Stability against breakup of d p K⁻ K⁻

Four point charges move in continuous three-dimensional space, with H = Σ pᵢ²/2mᵢ + Σᵢ<ⱼ qᵢqⱼ/rᵢⱼ and ħ = 1. Particles 1 to 4 are d, p, K⁻, K⁻, with charges +1, +1, −1, −1 and masses 17.75, 8.88, 4.672, 4.672 in muon masses, so that energies are in muonic hartree. Only Coulomb forces act, and nothing decays. E is the bottom of the spectrum, at zero total momentum, with identical particles symmetric in space. Labels such as 13 name groups of particles. Is there a bound state, and by how much?

All bounds are rounded outwards (lower ones down, upper ones up), with T and the required −V rounded up. Percentages come from the printed numbers and, except the first trial function's, are rounded down.

By the HVZ theorem the continuum starts at the lowest breakup into two fragments. A trial energy proves binding only against lower bounds on those. A fragment with no attraction counts as 0, and a pair with attraction −g/r and ν = 1/mᵢ + 1/mⱼ has −g²/(2ν). Triples are bounded below by a verified local energy (Barta) or by their pairs. Upper bounds come from Gaussians or from their own breakups. Rounded outwards:
13 (d K⁻), 14: g = 1, ν = 1/17.75 + 1/4.672, energy [−1.8493, −1.8492]
23 (p K⁻), 24: g = 1, ν = 1/8.88 + 1/4.672, energy [−1.5307, −1.5306]
123 (d p K⁻), 124: [−1.8709, −1.8584], at least 0.49% below its pair 13
134 (d K⁻ K⁻): [−1.9461, −1.9352], at least 4.6% below its pair 13
234 (p K⁻ K⁻): [−1.6115, −1.5997], at least 4.5% below its pair 23

The breakups, up to symmetry, are:
fragments | their charges | energy
13 + 24 | 0, 0 | [−3.3800, −3.3798]
134 + 2 | −1, +1 | [−1.9461, −1.9352]
123 + 4 | +1, −1 | [−1.8709, −1.8584]
234 + 1 | −1, +1 | [−1.6115, −1.5997]
12 + 34 | +2, −2 | 0
The lowest is 13 + 24.

A first trial function is exp(−Σ aᵢⱼrᵢⱼ²), with a₁₃ = a₁₄ = 1.7, a₂₃ = a₂₄ = 1.1 and the rest zero. Its kinetic energy is (3/2)Σaν ≈ (3/2)(2 × 1.7 × 0.2704 + 2 × 1.1 × 0.3267) ≈ 2.46. Each ⟨1/r⟩ is √(8/(πΩ)), where Ω is the pair's resistance in a network of conductances aᵢⱼ: Ω₁₂ = 0.7487, Ω₁₃ = Ω₁₄ = 0.4727, Ω₂₃ = Ω₂₄ = 0.6331, Ω₃₄ = 0.7143. The potential energy is 1.844 − 2 × 2.321 − 2 × 2.006 + 1.888 ≈ −4.92. The total, about −2.46, is 27% short of −3.3800.

Sums of such Gaussians, symmetrized and with every aᵢⱼ locally optimized as a random search adds terms, under a growing cap on their widths, give in ball arithmetic the upper bounds U. Margins are relative, and rounded down.
Gaussians | U | margin below −3.3800 | seconds
1 | −2.87 | −15.1% | 0.03
3 | −3.30 | −2.37% | 0.09
8 | −3.46 | 2.36% | 0.3
20 | −3.5111 | 3.87% | 0.9
60 | −3.5217 | 4.19% | 2.6
200 | −3.5226 | 4.21% | 13

U first passes −3.3800 with eight Gaussians. The system is bound, by at least 0.142. A separate comparison with the clamped-nuclei curve of H₂ gives E ≥ −3.949, so the binding energy is at most 0.570.

In the last trial state (⟨1/r⟩ is rounded so as to raise the energy, and ⟨r⟩ is uncertified):
pairs | qᵢqⱼ | ⟨1/r⟩ | ⟨r⟩ | ⟨r⟩ of the pair alone
12 | +1 | 1.6155 | 0.789 | –
13, 14 | −1 | 2.7428 | 0.597 | 0.406
23, 24 | −1 | 2.3601 | 0.660 | 0.490
34 | +1 | 1.5454 | 0.854 | –
Its potential energy is thus V ≤ −7.0449, and its kinetic energy is found to be T ≤ 7.6835/m₁ + 5.1659/m₂ + 5.8588/m₃ + 5.8588/m₄. For other masses the same state, best dilated, gives E ≤ −V²/(4T). That proves binding if it's below each breakup whose fragments don't have opposite charges, since a 1/r tail binds any that do. For example:
change | T | E ≤ | those breakups ≥ | verdict
m₁ × 0.8 | 3.6309 | −3.417 | −3.289 (13 + 24) | bound
m₁ × 1.25 | 3.4361 | −3.610 | −3.461 (13 + 24) | bound
m₂ × 0.8 | 3.6682 | −3.382 | −3.259 (13 + 24) | bound
m₂ × 1.25 | 3.4064 | −3.642 | −3.494 (13 + 24) | bound
m₃ × 0.8 | 3.8362 | −3.234 | −3.165 (14 + 23) | bound
m₃ × 1.25 | 3.2719 | −3.792 | −3.728 (13 + 24) | bound
m₃ and m₄ × 0.8 | 4.1497 | −2.990 | −2.859 (13 + 24) | bound
m₃ and m₄ × 1.25 | 3.0211 | −4.106 | −3.959 (13 + 24) | bound
At the original masses it's enough that −V ≥ 6.9013 > √(4 × 3.5227 × 3.3800). The repulsions add up to at most 3.161 and can only raise thresholds, so they could all be 4.5% stronger.

Suppose that only one level of the trial state's symmetry lay below ρ = −3.3800, which isn't proved. With the state's variance of 0.204 and ρ − U ≥ 0.142, Temple's inequality would give E ≥ −3.522619 − 0.204/0.142 ≥ −4.96, no better than −3.949. A further calculation, which weights the residual by the inverse kinetic energy (Lehmann and Goerisch), would give −3.52424. Without the hypothesis, this shows only that some level lies between that value and ρ.